One biased qubit and three modes with transverse, anisotropic and rotating-wave coupling

With Pauli matrices X, Y, Z and untruncated oscillators a, b and c, in units of a's quantum,
H = 0.25X + a†a + b†b + 0.5c†c + 0.6X(a + a†) + [(0.4X − 0.2iY)b† + h.c.] + [(X − iY)c† + h.c.].
Bound the ground energy E from below, by sums of squares and by constraints on the ground state's moments.

Bounds are rounded outwards (lower ones down, upper ones up). Gaps and percentages come from the printed numbers, unless stated otherwise.

H is real. A Ritz state with up to 16 quanta gives E ≤ −2.91294635, which is S ≈ 2.66 below the uncoupled level at −0.250. Dropping the squares A†A with A = 0.6X + a, A†A with A = 0.4X − 0.2iY + b and 0.5A†A with A = 2X − 2iY + c leaves −4.56 + 0.25X − 4.16Z, so E ≥ −8.7276, a gap of 2.2 S.

Any other squares A†A may be dropped too, if what remains acts on the qubit alone. Letting A combine a, a†, b, b†, c, c† and qubit operators of the same symmetry gives −4.7962, closing 68% of that gap. Further terms in A, the best pair first, with the runners-up in brackets:
Zc and Zc†: −2.9905, 99% closed (in their place, the pair with Za would reach about −4.4890 and that with Zb −4.6181).
iYc and iYc†: −2.9425, 99% closed (in their place, the pair with Xc would reach about −2.9483 and that with Xa −2.9784).
Xa and Xa†: −2.9242, 99.8% closed (in their place, the pair with Zb would reach about −2.9378 and that with iYa −2.9390).

Pruned and rounded, such a certificate is H = R + Σ Qᵢⱼvᵢ†vⱼ, with Q positive semidefinite and given by its lower triangle:
v = (X, iY, a, b, c, c†, Zc, Zc†),
Q = [1.57; 0.11, 1.1; 0.6, 0, 1; 0.4, −0.2, 0, 1; 0.23, −0.23, 0, 0, 0.13; 0.27, 0.27, 0, 0, 0, 0.12; −0.23, 0.23, 0, 0, −0.12, 0, 0.13; 0.27, 0.27, 0, 0, 0, 0.12, 0, 0.12].
Expanding reproduces H's terms with oscillators, here up to adjoints:
Xa: 0.6
Xb: 0.4
iYb: 0.2
Xc: 0.23 + 0.27 + 0.23 + 0.27 = 1
iYc: 0.23 + 0.27 + 0.23 + 0.27 = 1
a†a: 1
b†b: 1
c†c: 0.13 + 0.12 + 0.13 + 0.12 = 0.5
Zc†c: −2·0.12 + 2·0.12 = 0
What remains is R = −2.91 + 0.25X − 0.02Z, whose lowest eigenvalue gives E ≥ −3.161. This short version closes 96% of the first gap.

Allowing every A that is linear in the oscillators is the same as minimizing ⟨H⟩ over moments of degree 2 with all ⟨A†A⟩ ≥ 0, and gives −2.91324. An eigenstate also has ⟨[H, O]⟩ = 0, which that optimum violates. Of the most violated cases, these four gain most, with shares from unrounded bounds:
[H, Xc] = −1 − Z − 0.5Xc + 0.4(Zbc − Zb†c) + 2(Zc² − Zc†c) has the mean −0.043. Imposed alone, it closes 9.5% of what is left.
[H, iYc] = −1 − Z − 0.5iYc − 0.5Zc − 1.2(Zac + Za†c) − 0.8(Zbc + Zb†c) − 2(Zc² + Zc†c) has the mean 0.046. Imposed alone, it closes 3.5% of what is left.
[H, Zc] = X − iY − 0.5iYc − 0.5Zc − 1.2i(Yac + Ya†c) − 0.4(Xbc − Xb†c) − 0.8i(Ybc + Yb†c) − 2(Xc² − Xc†c) − 2i(Yc² + Yc†c) has the mean 0.019. Imposed alone, it closes 3.3% of what is left.
[H, Xb] = −0.4 − 0.2Z − Xb + 0.4(Zb² − Zb†b) + 2(Zbc − Zc†b) has the mean −0.0045. Imposed alone, it closes 2.2% of what is left.
A ground state has ⟨O†[H, O]⟩ ≥ 0 as well, since O cannot lower its energy. The cases that limit the fourth moments are
O = a²: ⟨1.2Xa†²a + 2a†²a²⟩ ≤ 0.
O = ab: ⟨0.4Xa†b†a − 0.2iYa†b†a + 0.6Xa†b†b + 2a†b†ab⟩ ≤ 0.
O = ac: ⟨Xa†c†a − iYa†c†a + 0.6Xa†c†c + 1.5a†c†ac⟩ ≤ 0.
O = b²: ⟨0.8Xb†²b − 0.4iYb†²b + 2b†²b²⟩ ≤ 0.
O = bc: ⟨Xb†c†b − iYb†c†b + 0.4Xb†c†c − 0.2iYb†c†c + 1.5b†c†bc⟩ ≤ 0.
O = c²: ⟨2Xc†²c − 2iYc†²c + c†²c²⟩ ≤ 0.

In the table O runs over the products whose commutator fits the degree, and ⟨Oᵢ†[H, Oⱼ]⟩ is a positive matrix.
constraints | moments | lower bound | gap/S | time
degree 2: squares | 59 | −2.91324 | 1.1e-4 | 20 ms
and [H, O] | 59 | −2.91306 | 4.3e-5 | 20 ms
and O†[H, O] | 59 | −2.91306 | 4.3e-5 | 40 ms
degree 4: squares alone | 429 | −2.91324 | 1.1e-4 | 0.5 s
and O†[H, O] for O = a², ab, ac, b², bc, c² | 429 | −2.913026 | 3.0e-5 | 0.4 s
and [H, O] | 429 | −2.912967 | 7.8e-6 | 0.6 s
and O†[H, O] | 429 | −2.91294640 | 1.9e-8 | 1 s
Squares of degree 4 alone gain nothing, as their quartic terms cannot cancel. The solver's residuals are bounded with the ground state's ‖aᵏψ‖ ≤ 0.6ᵏ, ‖bᵏψ‖ ≤ 0.6ᵏ and ‖cᵏψ‖ ≤ 4ᵏ, which follow from taking those powers for O. Maximizing ⟨H⟩ under the last row's constraints gives E ≤ −2.48 with no trial state.

With ⟨H⟩ held below the Ritz bound, the sixth row encloses these moments of the equal mixture of ground states:
moment | first row's optimum (uncertified) | proved
⟨X⟩ | −0.951 | [−0.9507, −0.9502]
⟨Xa⟩ | −0.550 | [−0.5500, −0.5497]
⟨Xb⟩ | −0.368 | [−0.3680, −0.3678]
⟨iYb⟩ | −0.033 | [−0.0330, −0.0328]
⟨Xc⟩ | −1.826 | [−1.8289, −1.8280]
⟨iYc⟩ | −0.211 | [−0.2093, −0.2083]
⟨a²⟩ | 0.330 | [0.3298, 0.3300]
⟨a†a⟩ | 0.326 | [0.3264, 0.3266]
⟨b†b⟩ | 0.148 | [0.1476, 0.1478]